BH₃⁷⁺ as an irregular planar cluster: a lower bound from the local energy, built term by term

An electron moves around these fixed nuclei, with positions (x, y, z) in bohr:
  1: charge 5 at (−0.01, 0, 0)
  2: charge 1 at (0.4, −0.01, 0)
  3: charge 1 at (0.71, −0.19, 0)
  4: charge 1 at (0.7, 0.2, 0)
E is the ground-state energy. In atomic units, without the constant repulsion between the nuclei, H = −∇²/2 + V, where V is the sum over the nuclei of −(charge)/(distance from the nucleus). Write Δ for ∇².
A variational calculation with many Gaussians gives E ≈ −17.753 (computed). The task is to prove a lower bound without a basis set.

Terms that are alike share a coefficient, and are written as sums:
  Σ is over all the nuclei
  Σ_A is over nucleus 1
  Σ_B is over nucleus 2
  Σ_C is over nucleus 3
  Σ_D is over nucleus 4
  Σ_K is over the pair (2, 3), 0.36 apart
  Σ_M is over the pair (1, 2), 0.41 apart
  Σ_N is over the pair (3, 4), 0.39 apart
  Σ_T is over the triple (2, 3, 4)
Inside a sum, a, b and d are the electron's distances from the first, second and third nucleus. So |∇a| = 1 and Δa = 2/a, and c = ∇a·∇b is the cosine of the angle between the directions to the two nuclei. Also r² = x² + y² + z².

The local energy of φ = exp(−S) is
  W = Hφ/φ = V + ΔS/2 − |∇S|²/2.
For any state ψ, integration by parts gives ⟨ψ|H − W|ψ⟩ = ∫|∇ψ − ψ∇φ/φ|²/2 ≥ 0, so E ≥ inf W (Barta's inequality). Here S must be finite inside the region. It may have cusps, but no kink across a surface, which would add a delta function to W. W is concave in the coefficients of S, so optimizing them is a convex problem with one constraint for each configuration, and only a few constraints are active. Adding a multiple of f to S changes W at the rate Δf/2 − ∇S·∇f. It can raise the best bound by at most its coefficient times the sum of these rates, weighted by the active constraints' Lagrange multipliers. Limits are for ε → 0⁺. Where W diverges, the constraint is that its leading coefficient is not negative, and the rates are those of that coefficient. The rates use the printed coefficients. Multipliers and optimized values are only computed. The multipliers add up to 1, apart from those where W diverges, and negligible ones are left out. “Proved” means that W ≥ the bound was verified for all configurations by interval arithmetic on boxes, with 1/r as a coordinate far away, and with each pole bounded through its coefficient. Proved bounds are rounded down, and the gaps and their percentages come from the bounds and E as printed.

Start with S = α Σ_A(a) + β Σ_B(a) + γ Σ_C(a) + δ Σ_D(a), a product of orbitals on all the nuclei. W's poles at the nuclei must not be negative, so α ≥ 5, β ≥ 1, γ ≥ 1 and δ ≥ 1. But far away all the ∇a are parallel, so |∇S|² tends to at least 64, and the best bound is only −32. S needs each cusp only near its own nucleus.

Each new term comes from a scan of simple ones, with additive constants sized from the variational calculation. Every candidate in turn is added, with all the coefficients roughly optimized, and one is picked by how close its bound comes to the computed E, with a penalty for a long formula. The other candidates shown are sampled afterwards, favouring those that gain, but leaving out any that beat it or nearly tie. Pairs of the candidates shown are tried too, though some may be skipped. A pair is kept only if it looks clearly better than those tried that include the term picked and have no tiny coefficient. The search also tries dropping a term that it added earlier, or changing any additive constant in it. These tries are reported only when they are adopted.

Round 1. About 410 candidates are tried for a term ηf, including these:
  f = ln(0.03 Σ_A(exp(−2.5a)) + Σ_B(exp(−2.5a)) + Σ_C(exp(−2.5a)) + Σ_D(exp(−2.5a))).
  f = Σ_K(ab/(0.3 + a + b)), Δf = Σ_K(2a/(b(0.3 + a + b)) + 2b/(a(0.3 + a + b)) + 2c/(0.3 + a + b) − 2a(2 + c)/(0.3 + a + b)² − 2b(2 + c)/(0.3 + a + b)² + 4ab(1 + c)/(0.3 + a + b)³).
  f = ln(10 Σ_A(exp(−2.5a)) + Σ_B(exp(−2.5a)) + Σ_C(exp(−2.5a)) + Σ_D(exp(−2.5a))).
  f = Σ_K(ab/(0.1 + a + b)), Δf = Σ_K(2a/(b(0.1 + a + b)) + 2b/(a(0.1 + a + b)) + 2c/(0.1 + a + b) − 2a(2 + c)/(0.1 + a + b)² − 2b(2 + c)/(0.1 + a + b)² + 4ab(1 + c)/(0.1 + a + b)³).
  f = ln(Σ(exp(−6a))), for which, with m for the sum, ∇m = Σ((−6 exp(−6a))∇a), Δm = Σ((36 − 12/a) exp(−6a)) and Δf = Δm/m − |∇m|²/m².
  f = (x³ − 3xy²)/(0.2 + r²)², Δf = −36x³/(0.2 + r²)³ + 108xy²/(0.2 + r²)³ + 24r²x³/(0.2 + r²)⁴ − 72r²xy²/(0.2 + r²)⁴.
With all the coefficients optimized again:
  f | best η | bound
  ln(0.03 Σ_A(exp(−2.5a)) + Σ_B(exp(−2.5a)) + Σ_C(exp(−2.5a)) + Σ_D(exp(−2.5a))) | −1.4 | −23.35
  Σ_K(ab/(0.3 + a + b)) | 2.2 | −24.55
  ln(10 Σ_A(exp(−2.5a)) + Σ_B(exp(−2.5a)) + Σ_C(exp(−2.5a)) + Σ_D(exp(−2.5a))) | −1.8 | −18.07
  Σ_K(ab/(0.1 + a + b)) | 1.7 | −24.04
  ln(Σ(exp(−6a))) | −0.28 | −18.63
  (x³ − 3xy²)/(0.2 + r²)² | no gain (meaning under about 1% of what is left to gain)
Keep ln(10 Σ_A(exp(−2.5a)) + Σ_B(exp(−2.5a)) + Σ_C(exp(−2.5a)) + Σ_D(exp(−2.5a))), so that S = α Σ_A(a) + β Σ_B(a) + γ Σ_C(a) + δ Σ_D(a) + η ln(10 Σ_A(exp(−2.5a)) + Σ_B(exp(−2.5a)) + Σ_C(exp(−2.5a)) + Σ_D(exp(−2.5a))).
With η = −1.83, δ = −0.02, γ = −0.03, β = 0.19 and α = 0.77, E ≥ −18.09 is proved, which leaves a gap of 0.34 to the computed E.
At the optimum, the active constraints are:
  (1) (0.13, 0, 0.26), 0.30 from nucleus 1: multiplier 0.74
  (2) (−0.11, 0, 0), 0.10 from nucleus 1: multiplier 0.24
  (3) (0.45, −0.01, 0), 0.050 from nucleus 2: multiplier 0.02

Round 2. About 400 candidates are tried for a term ζf, including these:
  f = Σ_N(ln(0.2 + (a − b)²)), Δf = Σ_N(4(a − b)/(a(0.2 + (a − b)²)) − 4(a − b)/(b(0.2 + (a − b)²)) + 4(1 − c)/(0.2 + (a − b)²) + 8(a − b)²(c − 1)/(0.2 + (a − b)²)²).
  f = Σ_M(a/(1 + b)), Δf = Σ_M(2/(a(1 + b)) − 2a/(b(1 + b)²) − 2c/(1 + b)² + 2a/(1 + b)³).
  f = Σ_T(abd/(a + b + d)²).
  f = Σ_K(a/(a + b)), Δf = Σ_K(2/(a(a + b)) − 2(2 + c)/(a + b)² − 2a/(b(a + b)²) + 4a(1 + c)/(a + b)³).
  f = Σ_N(a/(a + b)), Δf = Σ_N(2/(a(a + b)) − 2(2 + c)/(a + b)² − 2a/(b(a + b)²) + 4a(1 + c)/(a + b)³).
  f = Σ_B(a²/(1 + a)), Δf = Σ_B(6/(1 + a) − 6a/(1 + a)² + 2a²/(1 + a)³).
  f = Σ_D(1/(0.2 + a²)), Δf = Σ_D(8a²/(0.2 + a²)³ − 6/(0.2 + a²)²).
With all the coefficients optimized again:
  f | rates at (1), (2), (3) | weighted sum | best ζ | bound
  Σ_N(ln(0.2 + (a − b)²)) | 1.7, 1.1, 7.3 | 1.7 | 0.0047 | −18.07
  Σ_M(a/(1 + b)) | −1.2, 2.7, −9.0 | −0.42 | −0.49 | −17.89
  Σ_T(abd/(a + b + d)²) | 0.054, −0.47, 2.2 | −0.029 | −0.33 | −18.07
  Σ_K(a/(a + b)) | −0.48, −0.73, 34 | 0.15 | 0.042 | −18.07
  Σ_N(a/(a + b)) | 0.0048, 0.0048, 0.47 | 0.014 | no gain
  Σ_B(a²/(1 + a)) | 0.69, −1.7, 2.3 | 0.15 | 1.1 | −17.94
  Σ_D(1/(0.2 + a²)) | 0.67, 11, −38 | 2.4 | 0.014 | −18.05
Keep Σ_M(a/(1 + b)), so that S = α Σ_A(a) + β Σ_B(a) + γ Σ_C(a) + δ Σ_D(a) + η ln(10 Σ_A(exp(−2.5a)) + Σ_B(exp(−2.5a)) + Σ_C(exp(−2.5a)) + Σ_D(exp(−2.5a))) + ζ Σ_M(a/(1 + b)).
With ζ = −0.48, η = −1.54, δ = 0.03, γ = 0.02, β = 0.1 and α = 1.76, E ≥ −17.897 is proved, which leaves a gap of 0.14.
At the optimum, the active constraints are:
  (1) (0.045, 0.006, 0.195), 0.20 from nucleus 1: multiplier 0.782
  (2) (1.05, −0.11, 0), 0.35 from nucleus 3: multiplier 0.12
  (3) (−0.1, −0.01, 0), 0.091 from nucleus 1: multiplier 0.09
  (4) (0.44, −0.01, 0), 0.040 from nucleus 2: multiplier 0.008

Round 3. About 390 candidates are tried for a term κf, including these:
  f = Σ_N(1/(a² + b²)), Δf = Σ_N(−12/(a² + b²)² + 8a²/(a² + b²)³ + 8b²/(a² + b²)³ + 16abc/(a² + b²)³).
  f = Σ_K(1/(0.2 + ab)), Δf = Σ_K(−2a/(b(0.2 + ab)²) − 2b/(a(0.2 + ab)²) − 2c/(0.2 + ab)² + 2a²/(0.2 + ab)³ + 2b²/(0.2 + ab)³ + 4abc/(0.2 + ab)³).
  f = x²y²/(0.2 + r²)², Δf = 2x²/(0.2 + r²)² + 2y²/(0.2 + r²)² − 44x²y²/(0.2 + r²)³ + 24r²x²y²/(0.2 + r²)⁴.
  f = Σ_B(a²/(1 + a)).
With all the coefficients optimized again:
  f | rates at (1), (2), (3), (4) | weighted sum | best κ | bound
  Σ_N(1/(a² + b²)) | 3.0, 69, 10, −110 | 11 | 0.00083 | −17.883
  Σ_K(1/(0.2 + ab)) | 2.9, 23, 18, −130 | 5.6 | 0.022 | −17.828
  x²y²/(0.2 + r²)² | 0.036, 0.53, 0.22, 1.2 | 0.12 | 0.038 | −17.887
  Σ_B(a²/(1 + a)) | 0.75, −2.3, −1.6, 2.5 | 0.19 | 0.40 | −17.844
Keep Σ_K(1/(0.2 + ab)), so that S = α Σ_A(a) + β Σ_B(a) + γ Σ_C(a) + δ Σ_D(a) + η ln(10 Σ_A(exp(−2.5a)) + Σ_B(exp(−2.5a)) + Σ_C(exp(−2.5a)) + Σ_D(exp(−2.5a))) + ζ Σ_M(a/(1 + b)) + κ Σ_K(1/(0.2 + ab)).
With κ = 0.02, ζ = −0.49, η = −1.64, δ = −0.024, γ = 0.008, β = 0.229 and α = 1.521, E ≥ −17.831 is proved, which leaves a gap of 0.078.
At the optimum, the active constraints are:
  (1) (0.17, −0.17, 0), 0.25 from nucleus 1: multiplier 0.2891
  (2) (−0.09, 0.07, 0), 0.11 from nucleus 1: multiplier 0.25
  (3) (0.008, 0.215, 0), 0.22 from nucleus 1: multiplier 0.23
  (4) (0.35, −0.08, 0.22), 0.24 from nucleus 2: multiplier 0.12
  (5) (1.43, 0.37, 0), 0.75 from nucleus 4: multiplier 0.11
  (6) (0.35, 0.04, 0), 0.071 from nucleus 2: multiplier 0.0009

Round 4. About 390 candidates are tried for a term νf, including these:
  f = 1/Σ(a), for which, with m for the sum, ∇m = Σ((1)∇a), Δm = Σ(2/a) and Δf = 2|∇m|²/m³ − Δm/m².
  f = Σ_K(ln(a² + b²)), Δf = Σ_K(12/(a² + b²) − 4a²/(a² + b²)² − 4b²/(a² + b²)² − 8abc/(a² + b²)²).
  f = z²/(0.02 + r²), Δf = 2/(0.02 + r²) − 14z²/(0.02 + r²)² + 8r²z²/(0.02 + r²)³.
  f = Σ_M((a − b)⁴), Δf = Σ_M(8(a − b)³/a − 8(a − b)³/b + 24(1 − c)(a − b)²).
With all the coefficients optimized again:
  f | rates at (1), (2), (3), (4), (5), (6) | weighted sum | best ν | bound
  1/Σ(a) | −2.0, 2.2, 1.3, −0.33, 1.2, −15 | 0.35 | 0.055 | −17.811
  Σ_K(ln(a² + b²)) | 15.8, −11.4, −5.10, 11.6, −9.86, 27.8 | 0.88 | 0.0059 | −17.825
  z²/(0.02 + r²) | 13, 30, 15, −1.6, 0.45, 6.9 | 15 | 0.00033 | −17.824
  Σ_M((a − b)⁴) | 0.016, −1.3, 0.39, 0.18, −0.045, 0.090 | −0.21 | no gain
Keep 1/Σ(a), so that S = α Σ_A(a) + β Σ_B(a) + γ Σ_C(a) + δ Σ_D(a) + η ln(10 Σ_A(exp(−2.5a)) + Σ_B(exp(−2.5a)) + Σ_C(exp(−2.5a)) + Σ_D(exp(−2.5a))) + ζ Σ_M(a/(1 + b)) + κ Σ_K(1/(0.2 + ab)) + ν/Σ(a).
With ν = 0.05, κ = 0.013, ζ = −0.46, η = −1.65, δ = −0.014, γ = 0, β = 0.233 and α = 1.486, E ≥ −17.815 is proved, which leaves a gap of 0.062.
At the optimum, the active constraints are:
  (1) (0.16, 0.17, 0.49), 0.55 from nucleus 1: multiplier 0.34
  (2) (0.12, −0.12, 0), 0.18 from nucleus 1: multiplier 0.28
  (3) (−0.095, 0.04, 0), 0.094 from nucleus 1: multiplier 0.21
  (4) (0.03, 0.21, 0), 0.21 from nucleus 1: multiplier 0.08
  (5) (0.43, 0.03, 0.12), 0.13 from nucleus 2: multiplier 0.07
  (6) (1.39, 0.3, 0), 0.70 from nucleus 4: multiplier 0.02

Round 5. About 390 candidates are tried for a term τf, including these:
  f = Σ_A(ln(0.02 + a²)), Δf = Σ_A(6/(0.02 + a²) − 4a²/(0.02 + a²)²).
  f = Σ_D(ln(1 + a)), Δf = Σ_D(2/(a(1 + a)) − 1/(1 + a)²).
  f = Σ_N(ln(0.2 + ab)), Δf = Σ_N(2a/(b(0.2 + ab)) + 2b/(a(0.2 + ab)) + 2c/(0.2 + ab) − a²/(0.2 + ab)² − b²/(0.2 + ab)² − 2abc/(0.2 + ab)²).
  f = Σ_A(ln(0.05 + a²)), Δf = Σ_A(6/(0.05 + a²) − 4a²/(0.05 + a²)²).
With all the coefficients optimized again:
  f | rates at (1), (2), (3), (4), (5), (6) | weighted sum | best τ | bound
  Σ_A(ln(0.02 + a²)) | −14, 4.1, 47, −8.1, −10, −7.3 | 4.8 | 0.0010 | −17.807
  Σ_D(ln(1 + a)) | −0.833, 1.26, −1.93, 0.897, 3.59, −2.64 | −0.065 | −0.098 | −17.807
  Σ_N(ln(0.2 + ab)) | −3.5, 7.3, −7.6, 0.38, 9.9, −8.8 | −0.19 | −0.037 | −17.805
  Σ_A(ln(0.05 + a²)) | −13, 8.1, 29, −1.0, −8.3, −7.2 | 3.1 | 0.0017 | −17.809
Keep Σ_N(ln(0.2 + ab)), so that S = α Σ_A(a) + β Σ_B(a) + γ Σ_C(a) + δ Σ_D(a) + η ln(10 Σ_A(exp(−2.5a)) + Σ_B(exp(−2.5a)) + Σ_C(exp(−2.5a)) + Σ_D(exp(−2.5a))) + ζ Σ_M(a/(1 + b)) + κ Σ_K(1/(0.2 + ab)) + ν/Σ(a) + τ Σ_N(ln(0.2 + ab)).
With τ = −0.04, ν = 0.07, κ = 0.009, ζ = −0.445, η = −1.67, δ = 0.027, γ = 0.032, β = 0.235 and α = 1.432, E ≥ −17.807 is proved, which leaves a gap of 0.054.
At the optimum, the active constraints are:
  (1) (0.1226, −0.1801, 0), 0.22 from nucleus 1: multiplier 0.49
  (2) (−0.106, 0.017, 0), 0.097 from nucleus 1: multiplier 0.21
  (3) (0.14, 0.14, 0.7), 0.73 from nucleus 1: multiplier 0.2
  (4) (0.45, 0.03, 0.11), 0.13 from nucleus 2: multiplier 0.07
  (5) (1.9, 0.11, 0), 1.2 from nuclei 3 and 4: multiplier 0.03

Round 6. About 380 candidates are tried for a term ξf, including these:
  f = Σ_K(1/(a² + b²)), Δf = Σ_K(−12/(a² + b²)² + 8a²/(a² + b²)³ + 8b²/(a² + b²)³ + 16abc/(a² + b²)³).
  f = x²y²/(0.02 + r²)², Δf = 2x²/(0.02 + r²)² + 2y²/(0.02 + r²)² − 44x²y²/(0.02 + r²)³ + 24r²x²y²/(0.02 + r²)⁴.
  f = x/√(0.02 + r²), Δf = 3r²x/((0.02 + r²)²√(0.02 + r²)) − 5x/((0.02 + r²)√(0.02 + r²)).
  f = Σ_N(1/(a + b)), Δf = Σ_N(−2/(a(a + b)²) − 2/(b(a + b)²) + 4(1 + c)/(a + b)³).
  f = Σ_K(a/(1 + b)), Δf = Σ_K(2/(a(1 + b)) − 2a/(b(1 + b)²) − 2c/(1 + b)² + 2a/(1 + b)³).
  f = Σ_B(ln(0.2 + a²)), Δf = Σ_B(6/(0.2 + a²) − 4a²/(0.2 + a²)²).
One more from the sample is left out, because its weighted sum of rates is unreliable.
With all the coefficients optimized again:
  f | rates at (1), (2), (3), (4), (5) | weighted sum | best ξ | bound
  Σ_K(1/(a² + b²)) | −7.9, 17, 7.4, −92, 2.3 | −5.2 | no gain
  x²y²/(0.02 + r²)² | −13, 9.3, 0.11, 3.4, 0.26 | −4.1 | −0.00027 | −17.804
  x/√(0.02 + r²) | −11, 56, 0.32, −4.6, −0.29 | 6.1 | 0.0024 | −17.796
  Σ_N(1/(a + b)) | −1.3, 3.7, 2.2, −13, 1.9 | −0.27 | −0.0091 | −17.804
  Σ_K(a/(1 + b)) | 0.996, −1.45, −1.41, 3.08, −0.878 | 0.091 | 0.10 | −17.801
  Σ_B(ln(0.2 + a²)) | 7.0, −7.9, −7.7, 9.4, −6.6 | 0.69 | 0.028 | −17.798
Keep x/√(0.02 + r²), so that S = α Σ_A(a) + β Σ_B(a) + γ Σ_C(a) + δ Σ_D(a) + η ln(10 Σ_A(exp(−2.5a)) + Σ_B(exp(−2.5a)) + Σ_C(exp(−2.5a)) + Σ_D(exp(−2.5a))) + ζ Σ_M(a/(1 + b)) + κ Σ_K(1/(0.2 + ab)) + ν/Σ(a) + τ Σ_N(ln(0.2 + ab)) + ξx/√(0.02 + r²).
With ξ = 0.002, τ = −0.05, ν = 0.07, κ = 0.007, ζ = −0.427, η = −1.652, δ = 0.046, γ = 0.044, β = 0.235 and α = 1.456, E ≥ −17.799 is proved, which leaves a gap of 0.046.

In all, S = 1.456 Σ_A(a) + 0.235 Σ_B(a) + 0.044 Σ_C(a) + 0.046 Σ_D(a) − 1.652 ln(10 Σ_A(exp(−2.5a)) + Σ_B(exp(−2.5a)) + Σ_C(exp(−2.5a)) + Σ_D(exp(−2.5a))) − 0.427 Σ_M(a/(1 + b)) + 0.007 Σ_K(1/(0.2 + ab)) + 0.07/Σ(a) − 0.05 Σ_N(ln(0.2 + ab)) + 0.002x/√(0.02 + r²)
gives E ≥ −17.799. The gap is 0.26% of the binding energy, −E.